Inner projections for two particles on a sphere around a magnetic monopole, with Rydberg-dressed repulsion

Two charged particles on a sphere that is pierced evenly by three flux quanta have H = ½(π₁² + π₂²) + V, with V = 50/(1 + r⁶) along the chord r, for unit radius. The π are kinetic momenta, every Landau level is kept, and there is no Zeeman term. E is the lowest level with total angular momentum 0, whose states are spatially antisymmetric.

Bounds are rounded outwards (lower ones down, upper ones up). Gaps come from the printed numbers.

Write the state as f(r) times the free state in the lowest Landau level. On f, H = 3/2 + K + V, and means ⟨…⟩ have the weight r⁷ on [0, 2]. Here Krᵏ = ¼k(k + 8) rᵏ − k(k + 6) rᵏ⁻², so Kr² = −16 + 5r² and Kr³ = −27r + (33/4)r³. Its levels are 0, 5, 12, … ⟨Krᵏ⟩ = 0 and ⟨r⟩ = 16/9 give ⟨r²⟩ = 16/5, ⟨r³⟩ = 64/11, ⟨r⁴⟩ = 32/3, ⟨r⁵⟩ = 256/13, ⟨r⁶⟩ = 256/7, ⟨r⁷⟩ = 1024/15, ⟨r⁸⟩ = 128, ⟨r⁹⟩ = 4096/17, ⟨r¹⁰⟩ = 4096/9, ⟨r¹¹⟩ = 16384/19 and ⟨r¹²⟩ = 8192/5.

Schwarz's inequality gives V ≥ |g⟩⟨g|/⟨g²/V⟩ for any g. Choosing g = (K − ε)f makes this weaker repulsion solvable: it lifts as many of K's levels above ε as the quadratic form G = ⟨fg⟩ + ⟨g²/V⟩ has negative directions. Try f = 1, with Kf = 0 and 1/V = (1 + r⁶)/50:
⟨(1 + r⁶)f²⟩ = ⟨1 + r⁶⟩ = 1 + 256/7 = 263/7.
So G = (263/350)ε² − ε, negative from 0 to 1.331. Hence E − 3/2 ≥ 1.330.

At ε = 1.647, one level must be lifted:
f = 1 − 1.7r² + 0.34r³
g = 25.553 − 9.18r − 5.7001r² + 2.24502r³
⟨fg⟩ ≈ ⟨25.553 − 9.18r − 49.1402r² + 26.53904r³ + 6.56897r⁴ − 5.754568r⁵ + 0.7633068r⁶⟩ ≈ −8.94317
⟨g²/V⟩ ≈ ⟨13.059116 − 9.3830616r − 4.1407382r² + 4.3877566r³ − 0.17454854r⁴ − 0.51187354r⁵ + 13.159918r⁶ − 9.3830616r⁷ − 4.1407382r⁸ + 4.3877566r⁹ − 0.17454854r¹⁰ − 0.51187354r¹¹ + 0.1008023r¹²⟩ ≈ 8.93698.
G ≈ −0.00619 < 0, so E − 3/2 ≥ 1.647. Bazley's projection on 1, 2, 4, 8 and 16 of K's eigenfunctions gives 1.330, 1.636, 1.6487, 1.6497490 and 1.649754487.

Building f from the first n of 1, r², r³, …, with Rayleigh–Ritz in the same, encloses E − 3/2. Gaps are relative to V's shift of this level, about 1.65.
n | lower | upper | gap | time
2 | 1.636 | 1.654 | 1.1% | 10 ms
3 | 1.6479 | 1.6512 | 0.20% | 10 ms
4 | 1.64897 | 1.64994 | 0.059% | 20 ms
6 | 1.649706 | 1.649765 | 0.0036% | 30 ms
8 | 1.6497512 | 1.6497551 | 0.00024% | 40 ms
12 | 1.649754468 | 1.649754490 | 1.3×10⁻⁶% | 80 ms
So, with Bazley's lower bound, 3.149754487 ≤ E ≤ 3.149754490.